Ground state of 23 particles with the Coulomb repulsion 1/r on an oblate spheroid

23 identical classical particles lie on the spheroid ρ² + (z/0.25)² = 1 (ρ is the distance from the z axis). Each of the 253 pairs adds v = 1/r, with r the straight-line distance. Enclose the lowest energy E₀ over all configurations.

Bounds, including the cost of any other n, are rounded outwards (lower ones down, upper ones up). Gaps come from the printed bounds.

The tangent in r² at r = 1.45 gives v ≥ 1.0344 − 0.16401r² (rounded outwards). All points lie in a ball of squared radius 1, so Σ_pairs r² ≤ 529, and E₀ ≥ 174.9. A regular 23-gon at ρ = 1 has the distances 0.272, 0.54, 0.797, 1.039, 1.262, 1.462, 1.634, 1.776, 1.885, 1.958, 1.995. Unrounded, they give v = 3.67, 1.85, 1.26, 0.962, 0.792, 0.684, 0.612, 0.563, 0.531, 0.511, 0.501, so E₀ ≤ 274.6.

The best of 600 numerical descents (point group C1), with its particles grouped by place on the meridian, and with distances and energies from the unrounded positions:
particles | ρ | z | azimuths φ (°) | nearest r | Σv within
3 | 0.48 | 0.219 | 60 180 300 | 0.57 to 0.58 | 3.6049
17 | 1 | −0.004 to 0.004 | 0 21 42 64 85 106 127 148 169 191 212 233 254 275 296 318 339 | 0.366 | 136.0790
3 | 0.48 | −0.219 | 0 120 240 | 0.57 | 3.6049
Pairs between rows add 52.3703 (1 with 2), 12.0640 (1 with 3), 52.3703 (2 with 3). The total, verified and rounded up, gives E₀ ≤ 260.094.

Let K(x, x′) = Σ_m K_m(s, s′) cos m(φ − φ′), s being the place on the meridian. If each K_m is a positive semidefinite form in a few functions of s, then Σ_ij K, with i = j included, is a sum of squares. Subtracting it and sharing the one-body terms among the pairs gives E₀ ≥ 253 min [v − 2K(x, x′) + W(x) + W(x′)] with W = −K(x, x)/22. With functions adapted to the trial configuration above, a semidefinite program picks K at sampled positions, and the minimum is then bounded rigorously on small cells that cover all positions. Its dual, the relaxed optimum, is a pair distribution that no configuration need have. The table gives its (uncertified) particle count and mean z in zones cut midway between the rows above. Gaps are relative to 23a|v′(a)| = 62.8, with a = 0.366 the median nearest distance.
functions for m = 0, 1, … | relaxed optimum | lower bound | gap | seconds
4 2 1 1 1 | 0.04 at 0.23, 22.92 at ≈0, 0.04 at −0.23 | 232.6 | 44% | 5.5
6 3 3 1 1 1 1 | 1.11 at 0.24, 20.79 at ≈0, 1.1 at −0.24 | 247.5 | 20% | 6.1
8 5 5 3 3 2 1 1 1 1 1 | 2.36 at 0.22, 18.28 at ≈0, 2.36 at −0.22 | 257.48 | 4.2% | 7.7
10 8 7 6 5 5 4 3 3 2 1 1 1 1 1 | 2.76 at 0.22, 17.48 at ≈0, 2.76 at −0.22 | 259.927 | 0.27% | 19
13 11 11 9 9 8 7 6 5 5 4 3 3 2 2 1 1 1 1 1 | 2.83 at 0.22, 17.35 at ≈0, 2.82 at −0.22 | 260.016 | 0.12% | 50

A harmonic costs nothing on a thin ring where its own sum vanishes. On the trial's largest row, the unrounded angles give Σ_ij cos m(φ − φ′) = 2×10⁻⁹, 0, 0, 0, 1×10⁻⁶, 0.003, 0, 0, 0, 0, 0.01, 4×10⁻⁶, 0, 0 for m = 1 to 14. Of the best kernel's gap of 0.078 (with shares from unrounded values), 21% is the trial's Σ_ij K, led by m = 0 (20%). Passing from sampled positions to whole cells loses 56%, and the rest is pairs above the minimum.

The number n of particles with |z| < 0.25 cos(9π/32) ≈ 0.159 is 17 in the trial and 17.35 in the best kernel's relaxed optimum. Once n is fixed, pairs with two, one or no particles there can have separate minima. For n = 17 a new kernel gives 136 × 1.022991 + 102 × 1.030363 + 15 × 1.055588 ≥ 260.057. One more kernel is made for n = 0 to 16 together and one for n = 18 to 23 together (120 s in all), and each n takes the best bound from any kernel, the earlier ones included:
n | E, at least
0 to 14 | 262.475
15 | 261.579
16 | 260.669
17 | 260.057
18 | 260.111
19 | 260.495
20 to 23 | 260.856
Every ground state thus has n = 17, and any other n costs at least 0.017 more. In all, 260.057 ≤ E₀ ≤ 260.094, a gap of 0.059% against the tangent's 136%.